The mixture A₂₀B₁₀ in a one-dimensional trap, with contact forces

20 bosons A of mass 2 and ten bosons B of mass 1 move in ℝ, each with p²/2m + ½mx² (ħ = ω = 1). A pair at distance r has V = −0.2δ(r) for AA, V = 0.1δ(r) for AB and V = 0.1δ(r) for BB. E is the ground-state energy.

Bounds, including those on the pairs' levels, are rounded outwards (lower ones down, upper ones up). The gap and percentages come from the printed numbers.

The total mass is 40 + 10 = 50. Post's identity makes H − 1/2 a sum of pair terms ½wp² + ½kr² + V, with k = mm′/50 and w = (m + m′)²/(50mm′). For gδ(r) the lowest level is η√(wk), where 2Γ(¾ − η/2)/Γ(¼ − η/2) = −γ and γ = g/(w³k)^¼.
pair | number | k | w | √(wk) | γ | η | level ≥
AA | 190 | 2/25 | 2/25 | 0.08000 | −2.500 | −3.0865 | −0.2470
AB | 200 | 1/25 | 9/100 | 0.060000 | 1.36083 | 0.97666 | 0.0585
BB | 45 | 1/50 | 2/25 | 0.04000 | 1.7678 | 1.0498 | 0.0419
So E ≥ 0.5 − 190 × 0.2470 + 200 × 0.0585 + 45 × 0.0419 = −32.8445.

The internal kinetic energy of A₂₀ and B₁₀ can be reshared, since any normalized mix of pᵢ − P/N, pⱼ − P′/N′ and two species' relative momentum is conjugate to r, with P and P′ their total momenta. A share s from N bosons of total mass M gives like pairs w = 4s/M, and n unlike pairs √w = Σ√(s(N − 1)²/Mn) + √((M + M′)²/50MM′n). A gives 0.995 (was 4/5) to AA and 0.005 (was 1/5) to AB; B gives 0.818 (was 4/5) to AB and 0.182 (was 1/5) to BB (30 ms to optimize).
pair | w, rounded down | √(wk) | γ | η | level ≥
AA | 0.995 × 1/10 ≥ 0.099500 | 0.08922 | −2.1227 | −2.2010 | −0.1964
AB | [√(0.005 × 361/8000) + √(0.818 × 81/2000) + √(1/1600)]² ≥ 0.049299 | 0.04441 | 2.137 | 1.1019 | 0.0489
BB | 0.182 × 2/5 ≥ 0.072800 | 0.03816 | 1.897 | 1.0694 | 0.0408
Now E ≥ 0.5 − 190 × 0.1964 + 200 × 0.0489 + 45 × 0.0408 = −25.2000.

From above take exp(−½Σar²), with a = 0.531 for AA, 0.0173 for AB and 0.0124 for BB. A pair has ⟨r²⟩ = (1/2)R and ⟨δ⟩ = 1/√(πR), where R is its resistance in a network of conductances a. Modes within A have stiffness 20 × 0.531 + 10 × 0.0173 = 10.793 and within B have stiffness 20 × 0.0173 + 10 × 0.0124 = 0.47. Energies are rounded up.
pair | R | (1/4)a(1/m + 1/m′) | (1/4)kR | ⟨V⟩ | all such pairs
AA | 2/10.793 ≈ 0.1853 | 0.1328 | 0.0038 | −0.2621 | −23.8450
AB | (19/20)/10.793 + (9/10)/0.47 + 1/3.460 ≈ 2.292 | 0.0065 | 0.0230 | 0.0373 | 13.3600
BB | 2/0.47 ≈ 4.255 | 0.0062 | 0.0213 | 0.0274 | 2.4705
With the centre of mass, E ≤ −7.5145.

So −25.2000 ≤ E ≤ −7.5145. The gap 17.6855 is 30% of the trial state's Σ|⟨V⟩| = 58.5, and resharing closed 30% of Post's. Gaussians of the unrounded widths overshoot the reshared levels by totals of 13.7442 for AA, 3.3555 for AB and 0.5480 for BB, leaving 0.0378 for the trial state's extra kinetic energy and rounding. Attraction wins, as E is below the free 15. Without the trap this state has internal energy −14.295 or less, so some of the atoms bind by themselves.

Changing only AB gives:
V for AB | A's share to AB | Post | reshared | upper
−0.1δ(r) | 0.064 | −54.385 | −50.422 | −28.798
0.05δ(r) | 0.003 | −34.985 | −26.882 | −11.524
0.2δ(r) | 0.01 | −30.585 | −23.680 | −0.763